He₂³⁺ along a magnetic field of 2.4e10 T

Nuclei of charges 2 and 2 are fixed on the z axis at −0.045 and 0.045, at distances r₁ and r₂ from the electron. In atomic units the nonrelativistic electron has H = ½(p + A)² − 50000 − 2/r₁ − 2/r₂, with A = 50000(−y, x, 0), so B = 100000, and the lowest Landau level is at 0. In the 3D continuum, enclose E, the lowest level with L_z = −2.

Bounds, including those on constants and percentages, are rounded outwards (lower ones down, upper ones up), as are the least and greatest depths. Gaps and percentages come from the printed numbers.

A share 0.0034 of p²/2 holds the united charge's level n = 3 at −(8/9)/0.0034, and lowers the Landau level by 150000(1 − √0.9966) ≈ 255, so E ≥ −517.

The Landau level n costs 100000n. Let Vₙ(z) be the attraction's element between levels 0 and n. A unit charge at the origin has V₀ = √50000·[(3 − 4ζ² + 4ζ⁴)g + 6ζ − 4ζ³]/8, with ζ = √50000·|z| and g = √π exp(ζ²) erfc ζ. That peaks at (3/8)√(50000π) ≤ 148.7, where (Vₙ/V₀)² = 1/12, 3/128 and 5/512 for n = 1, 2, 3, and falls as 1/|z| − 0.00003/|z|³. On n ≥ 1, a computed matrix norm gives 1/r ≤ 0.53n√B, so the attraction uses at most 4·0.53/√100000 ≤ 0.0068 of those levels' cost. Completing the square on them puts E between the lowest levels of the 1D wells V₀ (of all the nuclei) and
  W = V₀ + Y/0.9932,  Y = Σ Vₙχₙ over all n ≥ 1.
Freezing z gives χₙ = Vₙ/(100000n), and Schur's test allows the smoothed χₙ = (100000n + ½p_z²)⁻¹Vₙ. The table's Y is summed from unrounded Vₙ.
z | axial attraction | V₀ | V₁ | V₂ | frozen Y | smoothed Y
0 | 88.9 | 87.6 | 0.718 | 0.014 | 5.2e-6 | 5.3e-6
0.045 | ∞ | 319 | 85.9 | 46 | 0.089 | 0.073
0.047 | 1020 | 302 | 72.7 | 35 | 0.061 | 0.054
0.049 | 521 | 268 | 51.1 | 20 | 0.029 | 0.029
0.053 | 270 | 205 | 22.9 | 5.8 | 0.0054 | 0.0063
0.061 | 144 | 132 | 5.79 | 0.65 | 3.4e-4 | 4.0e-4
0.085 | 65.4 | 64.5 | 0.519 | 0.012 | 2.7e-6 | 2.8e-6
0.205 | 20.5 | 20.5 | 0.0106 | 1.5e-5 | 1.1e-9 | 1.1e-9

A well of given area binds most as a delta function. With V₀ ≤ min(148.7, 1/distance) per unit charge, V₀'s part above 110 has area at most 8 ln(594.8/110), and the frozen term adds 0.0026, making 13.51 at most. So E ≥ −110 − 13.51²/2 ≥ −202.

The nodes of u″ = −q²u, q² = 2(depth + ε), count the levels below ε. Take ε = −119.8 with the frozen W's greatest depth in each step, and ε = −77.2 with V₀'s least. Start from u′(0) = 0, by symmetry, and carry q and u′/u unrounded.
z | greatest | q | final u′/u | least | q | final u′/u
0 to 0.02 | 108 | 4.86i | 0.471 | 87.6 | 4.56 | −0.417
0.02 to 0.03 | 146 | 7.24 | −0.0541 | 106 | 7.59 | −0.998
0.03 to 0.036 | 197 | 12.4 | −0.983 | 145 | 11.6 | −1.82
0.036 to 0.041 | 271 | 17.4 | −2.51 | 196 | 15.4 | −3.04
0.041 to 0.047 | 320 | 20.0 | −5.00 | 270 | 19.6 | −5.47
0.047 to 0.051 | 303 | 19.1 | −6.60 | 233 | 17.7 | −6.87
0.051 to 0.057 | 235 | 15.2 | −8.32 | 160 | 12.9 | −8.20
0.057 to 0.065 | 162 | 9.19 | −9.64 | 111 | 8.22 | −9.36
0.065 to 0.08 | 112 | 3.95i | −11.0 | 71.6 | 3.35i | −10.7
0.08 to 0.11 | 71.9 | 9.79i | −12.1 | 43.3 | 8.23i | −12.7
Beyond 0.11 the depths 43.6 and 0 add a node if u′/u < −12.3 and −12.4. With 0 and 1 nodes in z > 0, −119.8 ≤ E ≤ −77.2.

With fine steps, and χ₁ to χ_N smoothed and used in the trial f(z)(|0⟩ + Σχₙ|n⟩):
N | lower | upper | gap/binding | seconds
0 | −97.992 | −97.978 | 0.014% | 0.6
1 | −97.9912 | −97.9840 | 0.0073% | 0.6
3 | −97.9911 | −97.9846 | 0.0066% | 0.6
10 | −97.9911 | −97.9847 | 0.0065% | 0.6
Relative gaps use the electron's binding energy at the best upper bound, 97.9847, or about 2670 eV. The adiabatic approximation, which keeps V₀ alone, has its level between −97.9852 and −97.9789. So the fine steps account for a gap of at most 0.0065%, and that approximation misses at most 0.013% of the binding. The binding energy is overstated 5.3 times by the shared kinetic energy and 2.1 times by the delta-well inequality.

The adiabatic state has ⟨V₀⟩ ≈ 124 and √⟨z²⟩ ≈ 0.0731 (uncertified), and rms distance from the axis √(6/100000) ≈ 0.00775.

At spacing R the nuclei repel with 4/R:
R | E from | to | total from | to
0.0225 | −127.759 | −127.750 | 50.018 | 50.028
0.045 | −117.073 | −117.065 | −28.185 | −28.176
0.0675 | −106.789 | −106.781 | −47.530 | −47.521
0.09 | −97.992 | −97.984 | −53.548 | −53.539
0.135 | −84.618 | −84.611 | −54.989 | −54.981
0.18 | −75.377 | −75.371 | −53.155 | −53.148
0.36 | −58.256 | −58.251 | −47.145 | −47.139
So the total has a local minimum between R = 0.09 and 0.18. A lone He⁺ with L_z = −2 has its lowest level between −48.646 and −48.641, so at R = 0.135 the ion lies at least 6.33 below that and a distant bare nucleus.